Conserved strings in an Ising model with transverse fields on some sites on a graph of five sites and six bonds

Each site has a spin ½ with Pauli matrices X, Y, Z, and a string is a product of these. Find the lowest eigenvalue E₀, and the next, of
  (a) H = −Z₁Z₂ − Z₁Z₃ − 4Z₂Z₃ − Z₂Z₄ − Z₃Z₄ − 2Z₄Z₅ − X₂
  (b) H = −Z₁Z₂ − Z₁Z₃ − 2Z₂Z₃ − 2Z₂Z₄ − Z₃Z₄ − Z₄Z₅ − 3X₃
  (c) H = Z₁Z₂ + Z₁Z₃ + 2Z₂Z₃ + 2Z₂Z₄ + 2Z₃Z₄ + Z₄Z₅ − 2X₃ − X₅
  (d) H = −Z₁Z₂ − Z₁Z₃ − Z₂Z₃ − Z₂Z₄ − Z₃Z₄ − Z₄Z₅ − 3X₅

Lower bounds are rounded down. Percentages come from the rounded numbers as printed.

(a) A sum Σ aP of mutually anticommuting strings squares to Σ a², so it is at least −√(Σ a²). Splitting the terms into such groups,
  −X₂ − 4Z₂Z₃ ≥ −√(1 + 16) = −√17
  −Z₁Z₂ − Z₁Z₃ − Z₂Z₄ − Z₃Z₄ − 2Z₄Z₅ ≥ −6 (term by term)
and E₀ ≥ −6 − √17 ≥ −10.1232.

The independent strings q₁ = Z₁Z₃, q₂ = Z₁Z₄ and q₃ = Z₄Z₅ commute with each other and with every term, so each can be set to ±1. Since Z₂Z₃ = q₁·Z₁Z₂, Z₂Z₄ = q₂·Z₁Z₂, Z₁Z₃ = q₁, Z₃Z₄ = q₁q₂, Z₄Z₅ = q₃,
  H = −q₁ − q₁q₂ − 2q₃ + (−1 − 4q₁ − q₂)Z₁Z₂ − X₂.
Here Z₁Z₂ and X₂ anticommute. In a sector their sum is traceless, and gives a square root with either sign.

Each row is a sector. Its lowest level is the constant, if any, minus the length of each vector of coefficients.
q₁ q₂ q₃ | constant | coefficients of Z₁Z₂, X₂ | lowest level
+ + + | −4 | (−6, −1) | −4 − √37 ≈ −10.083
+ + − | 0 | (−6, −1) | −√37 ≈ −6.083
+ − + | −2 | (−4, −1) | −2 − √17 ≈ −6.123
+ − − | 2 | (−4, −1) | 2 − √17 ≈ −2.123
− + + | 0 | (2, −1) | −√5 ≈ −2.236
− + − | 4 | (2, −1) | 4 − √5 ≈ 1.764
− − + | −2 | (4, −1) | −2 − √17 ≈ −6.123
− − − | 2 | (4, −1) | 2 − √17 ≈ −2.123

Each choice of the q's and of the roots' signs holds two states. So E₀ = −4 − √37 ≈ −10.0828, with two states. The next level is −2 − √17, and the gap is 2 − √17 + √37 ≈ 3.9597. The first bound was 0.40% too low.

(b) Grouping the terms,
  −3X₃ − 2Z₂Z₃ ≥ −√(9 + 4) = −√13
  −Z₁Z₂ − Z₁Z₃ − 2Z₂Z₄ − Z₃Z₄ − Z₄Z₅ ≥ −6 (term by term)
and E₀ ≥ −6 − √13 ≥ −9.6056.

The independent strings q₁ = Z₁Z₂, q₂ = Z₁Z₄ and q₃ = Z₄Z₅ commute with each other and with every term, so each can be set to ±1. Since Z₂Z₃ = q₁·Z₁Z₃, Z₃Z₄ = q₂·Z₁Z₃, Z₁Z₂ = q₁, Z₂Z₄ = q₁q₂, Z₄Z₅ = q₃,
  H = −q₁ − 2q₁q₂ − q₃ + (−1 − 2q₁ − q₂)Z₁Z₃ − 3X₃.
Here Z₁Z₃ and X₃ anticommute. In a sector their sum is traceless, and gives a square root with either sign.

q₁ q₂ q₃ | constant | coefficients of Z₁Z₃, X₃ | lowest level
+ + + | −4 | (−4, −3) | −9
+ + − | −2 | (−4, −3) | −7
+ − + | 0 | (−2, −3) | −√13 ≈ −3.606
+ − − | 2 | (−2, −3) | 2 − √13 ≈ −1.606
− + + | 2 | (0, −3) | −1
− + − | 4 | (0, −3) | 1
− − + | −2 | (2, −3) | −2 − √13 ≈ −5.606
− − − | 0 | (2, −3) | −√13 ≈ −3.606

Each choice of the q's and of the roots' signs holds two states. So E₀ = −9, with two states. The next level is −7, and the gap is 2. The first bound was 6.7% too low.

(c) Grouping the terms,
  −2X₃ + 2Z₂Z₃ ≥ −√(4 + 4) = −2√2
  −X₅ + Z₄Z₅ ≥ −√(1 + 1) = −√2
  Z₁Z₂ + Z₁Z₃ + 2Z₂Z₄ + 2Z₃Z₄ ≥ −6 (term by term)
and E₀ ≥ −6 − 3√2 ≥ −10.2427.

The independent strings q₁ = Z₁Z₂ and q₂ = Z₁Z₄ commute with each other and with every term, so each can be set to ±1. Since Z₂Z₃ = q₁·Z₁Z₃, Z₃Z₄ = q₂·Z₁Z₃, Z₁Z₂ = q₁, Z₂Z₄ = q₁q₂,
  H = q₁ + 2q₁q₂ + (1 + 2q₁ + 2q₂)Z₁Z₃ − 2X₃ + Z₄Z₅ − X₅.
Here Z₁Z₃ and X₃ anticommute, and Z₄Z₅ and X₅ anticommute, while the two groups commute. In a sector both groups and their product are traceless, so each gives a square root with either sign.

q₁ q₂ | constant | coefficients of Z₁Z₃, X₃ | coefficients of Z₄Z₅, X₅ | lowest level
+ + | 3 | (5, −2) | (1, −1) | 3 − √2 − √29 ≈ −3.799
+ − | −1 | (1, −2) | (1, −1) | −1 − √2 − √5 ≈ −4.650
− + | −3 | (1, −2) | (1, −1) | −3 − √2 − √5 ≈ −6.650
− − | 1 | (−3, −2) | (1, −1) | 1 − √2 − √13 ≈ −4.020

Each choice of the q's and of the roots' signs holds two states. So E₀ = −3 − √2 − √5 ≈ −6.6503, with two states. The next level is −1 − √2 − √5, and the gap is 2. The first bound was 54% too low.

(d) Grouping the terms,
  −3X₅ − Z₄Z₅ ≥ −√(9 + 1) = −√10
  −Z₁Z₂ − Z₁Z₃ − Z₂Z₃ − Z₂Z₄ − Z₃Z₄ ≥ −5 (term by term)
and E₀ ≥ −5 − √10 ≥ −8.1623.

The independent strings q₁ = Z₁Z₂, q₂ = Z₁Z₃ and q₃ = Z₂Z₄ commute with each other and with every term, so each can be set to ±1. Since Z₁Z₂ = q₁, Z₁Z₃ = q₂, Z₂Z₃ = q₁q₂, Z₂Z₄ = q₃, Z₃Z₄ = q₁q₂q₃,
  H = −q₁ − q₂ − q₁q₂ − q₃ − q₁q₂q₃ − Z₄Z₅ − 3X₅.
Here Z₄Z₅ and X₅ anticommute. In a sector their sum is traceless, and gives a square root with either sign.

q₁ q₂ q₃ | constant | coefficients of Z₄Z₅, X₅ | lowest level
+ + + | −5 | (−1, −3) | −5 − √10 ≈ −8.162
+ + − | −1 | (−1, −3) | −1 − √10 ≈ −4.162
+ − + | 1 | (−1, −3) | 1 − √10 ≈ −2.162
+ − − | 1 | (−1, −3) | 1 − √10 ≈ −2.162
− + + | 1 | (−1, −3) | 1 − √10 ≈ −2.162
− + − | 1 | (−1, −3) | 1 − √10 ≈ −2.162
− − + | −1 | (−1, −3) | −1 − √10 ≈ −4.162
− − − | 3 | (−1, −3) | 3 − √10 ≈ −0.162

Each choice of the q's and of the roots' signs holds two states. So E₀ = −5 − √10 ≈ −8.1623, with two states. The next level is −1 − √10, and the gap is 4. The first bound was already exact.